Density-matrix bounds for TeH as its bond stretches, (5e, 6o)

The bond length is set to r = 1.4, 1.67, 2, 2.4, 2.8, 3.3 and 4.2 Å. At each point H is the Coulomb Hamiltonian of 5 electrons in the 6 natural orbitals of a ²B₁ CASSCF/def2-SVP (core potential on Te) solution, with 10 inner orbitals (5 a₁, 1 a₂, 2 b₁, 2 b₂) kept full. This finite model is defined by its integrals in double precision, and its lower bounds say nothing about the continuum.

Orbitals at 1.67 Å (C2v labels; main atomic weights; outer means beyond the valence shells):
1 (b₂): Te 5pπ
2 (a₁): σ; Te 5p 52%, H 1s 46%
3 (b₁): Te 5pπ
4 (a₁): σ*; H 1s 46%, Te 5p 44%
5 (a₁): outer Te d
6 (a₂): outer Te dδ

E(r) is H's lowest doublet eigenvalue, in millihartree (mEh) from −267.559 hartree. The correlation energy will mean its depth below Φ, the high-spin determinant of these orbitals with most weight in that state. How do the lower bounds hold up along this path, and what do they prove about its shape?

Energy bounds are rounded outwards (lower ones down, upper ones up). The gaps and percentages that follow come from the printed numbers.

⟨H⟩ is linear in the one- and two-electron density matrices (the moments), so its minimum under conditions that every state obeys is a lower bound, here certified in interval arithmetic. The minimizing moments are called the optimum. With annihilators a, occupations n = a†a and their total N, ⟨B†B⟩ ≥ 0 for any linear combination B of monomials aa (D), a†a† (Q) or a†a (G). For aaa (T1) or a†aa (T2), the three-electron terms cancel in ⟨B†B + BB†⟩ ≥ 0. With S_z = S = 1/2, the sum rules are ⟨X(N↑ − 3)⟩ = ⟨X(N↓ − 2)⟩ = ⟨XS₊⟩ = 0 for X = 1 or a†a.

Full CI gives the trial state Ψ (²B₁), which is numerically exact, so the gaps below are the lower bounds' own slack.
r | natural occupations | weight of Φ | correlation energy | E ≤
1.4 Å | 1.98 1.98 1.00 0.02 0.01 0.01 | 0.98 | 27.7 | 3.267
1.67 Å | 1.98 1.96 1.00 0.04 0.01 0.01 | 0.97 | 32.4 | −32.656
2 Å | 1.98 1.91 1.00 0.09 0.01 0.01 | 0.94 | 42.3 | −15.355
2.4 Å | 1.98 1.78 1.00 0.22 0.01 0.01 | 0.87 | 62.4 | 18.579
2.8 Å | 1.98 1.56 1.00 0.44 0.01 0.01 | 0.73 | 92.3 | 40.620
3.3 Å | 1.98 1.29 1.00 0.71 0.01 0.01 | 0.55 | 135 | 50.907
4.2 Å | 1.98 1.08 1.00 0.92 0.01 0.01 | 0.41 | 188 | 53.944
At 3.3 Å and 4.2 Å, Φ is a poor reference. It may lie well above the Hartree–Fock determinant, which would make the relative gaps there look smaller.

Lower bounds, with each gap as a share of the correlation energy:
r | DQ | DQG | DQG+T1 | DQG+T1+T2
1.4 Å | −28.7 (115%) | 1.544 (6.2%) | 2.908 (1.3%) | 3.259 (0.029%)
1.67 Å | −66.4 (104%) | −34.188 (4.7%) | −33.062 (1.3%) | −32.665 (0.028%)
2 Å | −50.6 (83%) | −16.908 (3.7%) | −15.878 (1.2%) | −15.368 (0.031%)
2.4 Å | −15.7 (55%) | 16.798 (2.9%) | 17.992 (0.94%) | 18.561 (0.029%)
2.8 Å | 7.5 (36%) | 38.885 (1.9%) | 40.006 (0.67%) | 40.601 (0.021%)
3.3 Å | 17.8 (25%) | 49.249 (1.2%) | 50.211 (0.52%) | 50.892 (0.011%)
4.2 Å | 20.2 (18%) | 52.326 (0.86%) | 53.222 (0.38%) | 53.931 (0.0069%)
mean seconds | 0.05 | 0.1 | 0.2 | 1

Next is the DQG optimum, uncertified. An eigenvalue is the least value of a condition's mean square over B with coefficients of norm 1 (– if above −10⁻⁵).
r | DQG gap | largest difference from Ψ's occupations | T1 eigenvalue | T2 eigenvalue | gap closed by T1
1.4 Å | 1.723 | 0.12 | −0.0038 | −0.0058 | 79%
1.67 Å | 1.532 | 0.11 | −0.0041 | −0.0067 | 73%
2 Å | 1.553 | 0.11 | −0.0046 | −0.0067 | 66%
2.4 Å | 1.781 | 0.14 | −0.0069 | −0.013 | 67%
2.8 Å | 1.735 | 0.12 | −0.0083 | −0.013 | 65%
3.3 Å | 1.658 | 0.11 | −0.0059 | −0.0095 | 58%
4.2 Å | 1.618 | 0.11 | −0.0058 | −0.0088 | 55%

At 1.67 Å, Ψ has the leading weights |221000⟩ 0.969, |201200⟩ 0.017, |021020⟩ 0.0030 (digits are occupations of that point's natural orbitals, in order). The DQG optimum violates T1, for example on orbitals 1 [Te 5pπ], 2 [σ], 3 [Te 5pπ], 4 [σ*] and 6 [outer Te dδ]. Take B₁ = a₆↑a₂↑a₁↑ and B₂ = a₄↑a₃↑a₂↑ (braces are anticommutators).
rounded mean of | Ψ | DQG
{B₁†, B₁} = n₁↑n₂↑n₆↑ + (1−n₁↑)(1−n₂↑)(1−n₆↑) = 1 − n₁↑ − n₂↑ − n₆↑ + n₁↑n₂↑ + n₁↑n₆↑ + n₂↑n₆↑ | 0.0014 | 0.0019
{B₂†, B₂} = n₂↑n₃↑n₄↑ + (1−n₂↑)(1−n₃↑)(1−n₄↑) | 0.0015 | 0.0008
{B₁†, B₂} = −[n₂↑ + (1−n₂↑)]a†₁↑a†₆↑a₄↑a₃↑ = −a†₁↑a†₆↑a₄↑a₃↑ | 0.0014 | 0.0028
In the last column the cross term's size exceeds the Cauchy–Schwarz limit √(0.0019×0.0008) = 0.0012. For B = B₁ − B₂, ⟨B†B + BB†⟩ = 0.0019 + 0.0008 − 2×0.0028 = −0.0029, against 0.0001 in Ψ. Alone, this 2×2 block gives E ≥ −34.124, closing 4.2% of the gap.

That optimum also violates T2, for example on orbitals 2 [σ], 3 [Te 5pπ], 4 [σ*] and 6 [outer Te dδ]. Take B₁ = a†₄↓a₆↑a₃↓ and B₂ = a†₂↑a₆↑a₃↑.
rounded mean of | Ψ | DQG
{B₁†, B₁} = n₃↓(1−n₄↓)n₆↑ + (1−n₃↓)n₄↓(1−n₆↑) = n₄↓ − n₃↓n₄↓ + n₃↓n₆↑ − n₄↓n₆↑ | 0.0193 | 0.0078
{B₂†, B₂} = (1−n₂↑)n₃↑n₆↑ + n₂↑(1−n₃↑)(1−n₆↑) | 0.0014 | 0.0011
{B₁†, B₂} = [n₆↑ + (1−n₆↑)]a†₂↑a†₃↓a₄↓a₃↑ = a†₂↑a†₃↓a₄↓a₃↑ | −0.0041 | −0.0053
In the last column the cross term's size exceeds the Cauchy–Schwarz limit √(0.0078×0.0011) = 0.0029. For B = B₁ + 2B₂, ⟨B†B + BB†⟩ = 0.0078 + 4×0.0011 − 4×0.0053 = −0.0090, against 0.0085 in Ψ. Alone, this 2×2 block gives E ≥ −34.169, closing 1.2% of the gap.

At 2.4 Å, where the DQG gap is largest in mEh, Ψ has the leading weights |221000⟩ 0.872, |201200⟩ 0.098, |211100⟩ 0.020. The DQG optimum violates T2, for example on orbitals 1 [Te 5pπ], 2 [σ], 3 [Te 5pπ] and 4 [σ*]. Take B₁ = a†₁↓a₃↑a₂↓ and B₂ = a†₁↑a₄↑a₃↑.
rounded mean of | Ψ | DQG
{B₁†, B₁} = (1−n₁↓)n₂↓n₃↑ + n₁↓(1−n₂↓)(1−n₃↑) = n₁↓ − n₁↓n₂↓ − n₁↓n₃↑ + n₂↓n₃↑ | 0.0198 | 0.1332
{B₂†, B₂} = (1−n₁↑)n₃↑n₄↑ + n₁↑(1−n₃↑)(1−n₄↑) | 0.0023 | 0.0024
{B₁†, B₂} = [n₃↑ + (1−n₃↑)]a†₁↑a†₂↓a₄↑a₁↓ = a†₁↑a†₂↓a₄↑a₁↓ | 0.0001 | −0.0306
In the last column the cross term's size exceeds the Cauchy–Schwarz limit √(0.1332×0.0024) = 0.0179. For B = B₁ + 3B₂, ⟨B†B + BB†⟩ = 0.1332 + 9×0.0024 − 6×0.0306 = −0.0288, against 0.0411 in Ψ. Alone, this 2×2 block gives E ≥ 16.868, closing 3.9% of the gap.

That optimum also violates T1, for example on orbitals 3 [Te 5pπ] and 6 [outer Te dδ]. For B = a₆↑a₃↓a₃↑, {B†, B} = n₃↑n₃↓n₆↑ + (1−n₃↑)(1−n₃↓)(1−n₆↑) = 1 − n₃↑ − n₃↓ − n₆↑ + n₃↑n₃↓ + n₃↑n₆↑ + n₃↓n₆↑ has the rounded mean 0.000 in Ψ, but −0.005 in that optimum. Alone, this inequality gives E ≥ 16.850, closing 2.9% of the gap.

At 4.2 Å, Ψ has the leading weights |221000⟩ 0.414, |201200⟩ 0.336, |211100⟩ 0.241. The DQG optimum violates T1, for example on orbitals 3 [Te 5pπ] and 6 [outer Te dδ]. For B = a₆↑a₃↓a₃↑, {B†, B} = n₃↑n₃↓n₆↑ + (1−n₃↑)(1−n₃↓)(1−n₆↑) = 1 − n₃↑ − n₃↓ − n₆↑ + n₃↑n₃↓ + n₃↑n₆↑ + n₃↓n₆↑ has the mean 0.001 in Ψ, but −0.005 in that optimum. Alone, this inequality, the better of two tried, gives E ≥ 52.441, closing 7.1% of the gap.

One point's lower bound and another's upper bound enclose E(4.2 Å) − E(1.67 Å), which the trial energies put at 86.6.
conditions | at least | at most | width over that
DQG | 52.326 − (−32.656) = 84.982 | 53.944 − (−34.188) = 88.132 | 3.6%
DQG+T1 | 53.222 − (−32.656) = 85.878 | 53.944 − (−33.062) = 87.006 | 1.3%
DQG+T1+T2 | 53.931 − (−32.656) = 86.587 | 53.944 − (−32.665) = 86.609 | 0.025%
DQG proves that 1.67 Å is the lowest of these points in this orbital space, whereas DQ cannot rule out 2 Å.